The mixture A₆B₂ in a two-dimensional trap, with Gaussian forces

Six bosons A of mass 3 and two bosons B of mass 2 move in ℝ², each with p²/2m + ½mx² (ħ = ω = 1). A pair at distance r has V = −0.4 exp(−r²/2.25) for AA, V = −0.2 exp(−r²/2.25) for AB and V = 0.2 exp(−r²/2.25) for BB. E is the ground-state energy.

Bounds, including those on the pairs' levels, are rounded outwards (lower ones down, upper ones up). The gap and percentages come from the printed numbers.

The total mass is 18 + 4 = 22. Post's identity makes H − 1 a sum of pair terms ½wp² + ½kr² + V, with k = mm′/22 and w = (m + m′)²/(22mm′). Bazley's projection certifies their levels.
pair | number | k | w | √(wk) | first order | level ≥
AA | 15 | 9/22 | 2/11 | 0.2727 | 0.2727 − 0.3086 | −0.0440
AB | 12 | 3/11 | 25/132 | 0.2273 | 0.2273 − 0.1459 | 0.0780
BB | 1 | 2/11 | 2/11 | 0.1818 | 0.1818 + 0.1385 | 0.3143
So E ≥ 1 − 15 × 0.0440 + 12 × 0.0780 + 0.3143 = 1.5903.

The internal kinetic energy of A₆ and B₂ can be reshared, since any normalized mix of pᵢ − P/N, pⱼ − P′/N′ and two species' relative momentum is conjugate to r, with P and P′ their total momenta. A share s from N bosons of total mass M gives like pairs w = 4s/M, and n unlike pairs √w = Σ√(s(N − 1)²/Mn) + √((M + M′)²/22MM′n). A gives 0.837 (was 9/11) to AA and 0.163 (was 2/11) to AB; B gives 0.925 (was 9/11) to AB and 0.075 (was 2/11) to BB (0.31 s to optimize).
pair | w, rounded down | √(wk) | first order | level ≥
AA | 0.837 × 2/9 ≥ 0.18600 | 0.2758 | 0.2758 − 0.3078 | −0.0401
AB | [√(0.163 × 25/216) + √(0.925 × 1/48) + √(11/432)]² ≥ 0.18987 | 0.2276 | 0.2276 − 0.1459 | 0.0784
BB | 0.075 × 1 ≥ 0.075000 | 0.1168 | 0.1168 + 0.1556 | 0.2659
Now E ≥ 1 − 15 × 0.0401 + 12 × 0.0784 + 0.2659 = 1.6052.

From above take exp(−½Σar²), with a = 0.51 for AA, 0.32 for AB and 0.14 for BB. A pair has ⟨r²⟩ = R and ⟨exp(−r²/2.25)⟩ = (1 + R/2.25)^(−1), where R is its resistance in a network of conductances a. Modes within A have stiffness 6 × 0.51 + 2 × 0.32 = 3.7 and within B have stiffness 6 × 0.32 + 2 × 0.14 = 2.2. Energies are rounded up.
pair | R | (1/2)a(1/m + 1/m′) | (1/2)kR | ⟨V⟩ | all such pairs
AA | 2/3.7 ≈ 0.540541 | 0.170000 | 0.110566 | −0.322518 | −0.629280
AB | (5/6)/3.7 + (1/2)/2.2 + 1/3.840 ≈ 0.712915 | 0.133334 | 0.097216 | −0.151877 | 0.944076
BB | 2/2.2 ≈ 0.90909 | 0.070000 | 0.082645 | 0.142447 | 0.295092
With the centre of mass, E ≤ 1.6099.

So 1.6052 ≤ E ≤ 1.6099. The gap 0.0047 is 0.069% of the trial state's Σ|⟨V⟩| = 6.80, and resharing closed 76% of Post's. Gaussians of the unrounded widths overshoot the reshared levels by totals of 0.0030 for AA, 0.0013 for AB and 0.0004 for BB, leaving under 0.0001 for the trial state's extra kinetic energy and rounding. Attraction wins, as E is below the free 8. Without the trap this state has internal energy −2.297 or less, so some of the atoms bind by themselves.

Changing only AB gives:
V for AB | A's share to AB | Post | reshared | upper
0.2 exp(−r²/2.25) | 0.09 | 5.084 | 5.142 | 5.150
−0.1 exp(−r²/2.25) | 0.14 | 2.495 | 2.511 | 2.516
−0.4 exp(−r²/2.25) | 0.201 | −0.265 | −0.240 | −0.233